When does a star of 30 + 5 + 3 relativistic bosons with masses 1, 3 and 10 collapse?

In the 3D continuum, H = Σ √(pᵢ² + mᵢ²) − GΣ mᵢmⱼ/rᵢⱼ, with ħ = c = 1. The bosons are 30 of mass 1 (A), 5 of mass 3 (B) and 3 of mass 10 (C). Bound G*, the coupling beyond which H has no lower bound.

Final and intermediate bounds are rounded outwards (lower ones down, upper ones up), with each t rounded up. Gaps come from the printed bounds.

1. Sharing out the pairs. By Kato's inequality, √(p² + m²) ≥ |p| ≥ 2/(πr) about any point. Split each pair's attraction between its two ends, and call a particle's total its load. Then H ≥ 0 if G times every load is at most 2/π. In units of G, the strengths total 435 for AA, 90 for BB, 300 for CC, 450 for AB, 900 for AC and 450 for BC.
Split evenly, each A carries (435 + 0.5·450 + 0.5·900)/30 = 37, B carries (90 + 0.5·450 + 0.5·450)/5 = 108 and C carries (300 + 0.5·900 + 0.5·450)/3 = 325. So G* ≥ 2/(π·325) ≥ 0.001958.
If A takes all of AB, A takes all of AC and B takes 0.97 of BC, each A carries (435 + 450 + 900)/30 = 59.5, B carries (90 + 0.97·450)/5 = 105.3 and C carries (300 + 0.03·450)/3 = 104.5. So G* ≥ 2/(π·105.3) ≥ 0.006045.

2. A collapsing state. √(p² + m²) ≤ |p| + m, and e^(−ar) has ⟨|p|⟩ = 8a/(3π). Clouds from e^(−ar) and e^(−br) have ⟨1/r₁₂⟩ = ab(a² + 3ab + b²)/(a + b)³, which is 5a/8 at a = b. Put A in a state so wide that only its rest mass counts, B in e^(−2λr) and C in e^(−5λr). The kinetic energy is at most the rest mass plus 200λ/(3π). The attraction is Gλ times 90·5·2/8 + 300·5·5/8 + 450·2·5·(2² + 3·2·5 + 5²)/7³ ≥ 1824.0. If that wins, ⟨H⟩ → −∞ as λ grows, so G* ≤ 200/(3π·1824.0) ≤ 0.011635.

Result: 0.006045 ≤ G* ≤ 0.011635. Relative to the upper bound, 0.011635, the gaps are 83.2% (even split) and 48.0% (tuned split).

Below collapse, use √(p² + m²) ≥ t|p| + m√(1 − t²) with t ≥ πG·load/2, so that t|p| cancels each load. From above, ⟨√(p² + m²)⟩ ≤ √(⟨p²⟩ + m²). At G = 0.004, t = 0.374, 0.662, 0.657 puts the lowest energy above 30·√(1 − 0.374²) + 15·√(1 − 0.662²) + 30·√(1 − 0.657²) ≥ 61.68. Step 2's state at λ = 0.54 puts it below 30 + 5·√(1.08² + 3²) + 3·√(2.7² + 10²) − 0.004·0.54·1824.0 ≤ 73.08, against the rest mass 75.

Second case. The bosons are 30 of mass 2 (A), 5 of mass 3 (B) and 3 of mass 10 (C).

1. Sharing out the pairs. In units of G, the strengths total 1740 for AA, 90 for BB, 300 for CC, 900 for AB, 1800 for AC and 450 for BC.
Split evenly, each A carries (1740 + 0.5·900 + 0.5·1800)/30 = 103, B carries (90 + 0.5·900 + 0.5·450)/5 = 153 and C carries (300 + 0.5·1800 + 0.5·450)/3 = 475. So G* ≥ 2/(π·475) ≥ 0.001340.
If A takes 0.83 of AB, A takes 0.94 of AC and B takes all of BC, each A carries (1740 + 0.83·900 + 0.94·1800)/30 = 139.3, B carries (90 + 0.17·900 + 450)/5 = 138.6 and C carries (300 + 0.06·1800)/3 = 136. So G* ≥ 2/(π·139.3) ≥ 0.004570.

2. A collapsing state. Put A in e^(−2λr), B in e^(−3λr) and C in e^(−7λr). The kinetic energy is at most the rest mass plus 768λ/(3π). The attraction is Gλ times 1740·5·2/8 + 90·5·3/8 + 300·5·7/8 + 900·2·3·(2² + 3·2·3 + 3²)/5³ + 1800·2·7·(2² + 3·2·7 + 7²)/9³ + 450·3·7·(3² + 3·3·7 + 7²)/10³ ≥ 9422.8. If that wins, ⟨H⟩ → −∞ as λ grows, so G* ≤ 768/(3π·9422.8) ≤ 0.008648.

Result: 0.004570 ≤ G* ≤ 0.008648. Relative to the upper bound, 0.008648, the gaps are 84.5% (even split) and 47.2% (tuned split).

At G = 0.003, t = 0.657, 0.654, 0.641 puts the lowest energy above 60·√(1 − 0.657²) + 15·√(1 − 0.654²) + 30·√(1 − 0.641²) ≥ 79.60. Step 2's state at λ = 0.33 puts it below 30·√(0.66² + 2²) + 5·√(0.99² + 3²) + 3·√(2.31² + 10²) − 0.003·0.33·9422.8 ≤ 100.44, against the rest mass 105.

Third case. The bosons are 30 of mass 3 (A), 5 of mass 4 (B) and 3 of mass 6 (C).

1. Sharing out the pairs. In units of G, the strengths total 3915 for AA, 160 for BB, 108 for CC, 1800 for AB, 1620 for AC and 360 for BC.
Split evenly, each A carries (3915 + 0.5·1800 + 0.5·1620)/30 = 187.5, B carries (160 + 0.5·1800 + 0.5·360)/5 = 248 and C carries (108 + 0.5·1620 + 0.5·360)/3 = 366. So G* ≥ 2/(π·366) ≥ 0.001739.
If A takes 0.51 of AB, A takes 0.9 of AC and B takes none of BC, each A carries (3915 + 0.51·1800 + 0.9·1620)/30 = 209.7, B carries (160 + 0.49·1800)/5 = 208.4 and C carries (108 + 0.1·1620 + 360)/3 = 210. So G* ≥ 2/(π·210) ≥ 0.003031.

2. A collapsing state. Put A in e^(−3λr), B in e^(−4λr) and C in e^(−5λr). The kinetic energy is at most the rest mass plus 1000λ/(3π). The attraction is Gλ times 3915·5·3/8 + 160·5·4/8 + 108·5·5/8 + 1800·3·4·(3² + 3·3·4 + 4²)/7³ + 1620·3·5·(3² + 3·3·5 + 5²)/8³ + 360·4·5·(4² + 3·4·5 + 5²)/9³ ≥ 16666. If that wins, ⟨H⟩ → −∞ as λ grows, so G* ≤ 1000/(3π·16666) ≤ 0.006367.

Result: 0.003031 ≤ G* ≤ 0.006367. Relative to the upper bound, 0.006367, the gaps are 72.7% (even split) and 52.4% (tuned split).

At G = 0.002, t = 0.659, 0.655, 0.660 puts the lowest energy above 90·√(1 − 0.659²) + 20·√(1 − 0.655²) + 18·√(1 − 0.660²) ≥ 96.32. Step 2's state at λ = 0.28 puts it below 30·√(0.84² + 3²) + 5·√(1.12² + 4²) + 3·√(1.4² + 6²) − 0.002·0.28·16666 ≤ 123.39, against the rest mass 128.